Anticommutation bounds for the Γ model on a 12-site fragment of the honeycomb lattice

With Pauli matrices X, Y, Z on 12 sites, H is the sum of
YᵢZⱼ + ZᵢYⱼ on i–j = 4–7, 5–6, 8–11, 9–10
XᵢZⱼ + ZᵢXⱼ on i–j = 2–4, 3–6, 7–8, 9–12
XᵢYⱼ + YᵢXⱼ on i–j = 1–2, 3–4, 6–9, 7–10
Bound its lowest eigenvalue E₀.

Bounds, including those on the stars' eigenvalues, are rounded outwards (lower ones down, upper ones up). Percentages come from the printed bounds.

The 24 terms alone give E₀ ≥ −24×1 = −24. If strings P anticommute in pairs, (Σ cP)² = Σ c². Split H into such groups, and add up their minima:
  Y₄Z₇ + X₇Z₈ + Y₇X₁₀ ≥ −√3
  Z₄Y₇ + Z₇X₈ + X₇Y₁₀ ≥ −√3
  Z₅Y₆ + X₃Z₆ + X₆Y₉ ≥ −√3
  Y₉Z₁₀ + Z₉X₁₂ + Y₆X₉ ≥ −√3
  Z₉Y₁₀ + X₉Z₁₂ ≥ −√2
  X₂Z₄ + X₁Y₂ ≥ −√2
  Z₂X₄ + Y₁X₂ ≥ −√2
  Z₃X₆ + Y₃X₄ ≥ −√2
  the 4 terms left, one by one, ≥ −4
So E₀ ≥ −4×√3 − 4×1 − 4×√2 ≥ −16.586.

Halving some terms between two groups does better:
  0.5Y₄Z₇ + 0.5X₂Z₄ + Y₃X₄ ≥ −√1.5
  0.5Y₄Z₇ + 0.5X₇Z₈ + Y₇X₁₀ ≥ −√1.5
  0.5Z₄Y₇ + 0.5Z₂X₄ + X₃Y₄ ≥ −√1.5
  0.5Z₄Y₇ + 0.5Z₇X₈ + X₇Y₁₀ ≥ −√1.5
  Y₅Z₆ + Z₃X₆ + 0.5Y₆X₉ ≥ −1.5
  Z₅Y₆ + X₃Z₆ + 0.5X₆Y₉ ≥ −1.5
  Y₈Z₁₁ + 0.5X₇Z₈ ≥ −√1.25
  Z₈Y₁₁ + 0.5Z₇X₈ ≥ −√1.25
  Y₉Z₁₀ + Z₉X₁₂ + 0.5Y₆X₉ ≥ −1.5
  Z₉Y₁₀ + X₉Z₁₂ + 0.5X₆Y₉ ≥ −1.5
  0.5X₂Z₄ + X₁Y₂ ≥ −√1.25
  0.5Z₂X₄ + Y₁X₂ ≥ −√1.25
So E₀ ≥ −4×√1.5 − 4×1.5 − 4×√1.25 ≥ −15.372.

Or split H into stars, each with half of each of one site's bonds. Their lowest eigenvalues are at least −1 for {1,5,11,12}, −1.367 for {2,3,8,10} and −1.708 for {4,6,7,9}, so E₀ ≥ −16.3.

From above, take a stabilizer state with Y₅Z₆ = Z₅Y₆ = Y₈Z₁₁ = Z₈Y₁₁ = X₉Z₁₂ = Z₉X₁₂ = X₁Y₂ = Y₁X₂ = X₃Y₄ = Y₃X₄ = X₇Y₁₀ = Y₇X₁₀ = −1. The other 12 terms average 0, as each anticommutes with one of these (Y₄Z₇ with Y₃X₄, Z₄Y₇ with X₃Y₄, Y₉Z₁₀ with X₉Z₁₂, Z₉Y₁₀ with X₉Z₁₂, X₂Z₄ with X₁Y₂, Z₂X₄ with X₁Y₂, X₃Z₆ with Z₅Y₆, Z₃X₆ with Y₅Z₆, …). So E₀ ≤ −12×1 = −12.

A Lanczos vector on 4096 states certifies E₀ ≤ −14.18719. Relative to that upper bound, the groups are 8.4% off, the stars 15% and the stabilizer state 15%. A moment bound minimizes ⟨H⟩ requiring only ⟨O†O⟩ ≥ 0, for O in the span of 1 and:
  the 36 single Paulis (594 moments after symmetry, 0.1 s): no gain over −24
  the 24 terms, knowing only which anticommute (Lovász): E₀ ≥ −15.354, 8.2% off
  the terms, with their true products (252 moments): E₀ ≥ −15.354, 8.2% off
  + all strings on a site or bond (4644 moments, 23 s): E₀ ≥ −14.503, 2.2% off

Uncertified means of each type of term:
term | Lovász | last relaxation | a ground state
YZ | −0.665 | −0.614 | −0.589
ZY | −0.665 | −0.670 | −0.647
XZ | −0.553 | −0.551 | −0.528
ZX | −0.553 | −0.471 | −0.445
XY | −0.700 | −0.662 | −0.673
YX | −0.700 | −0.658 | −0.665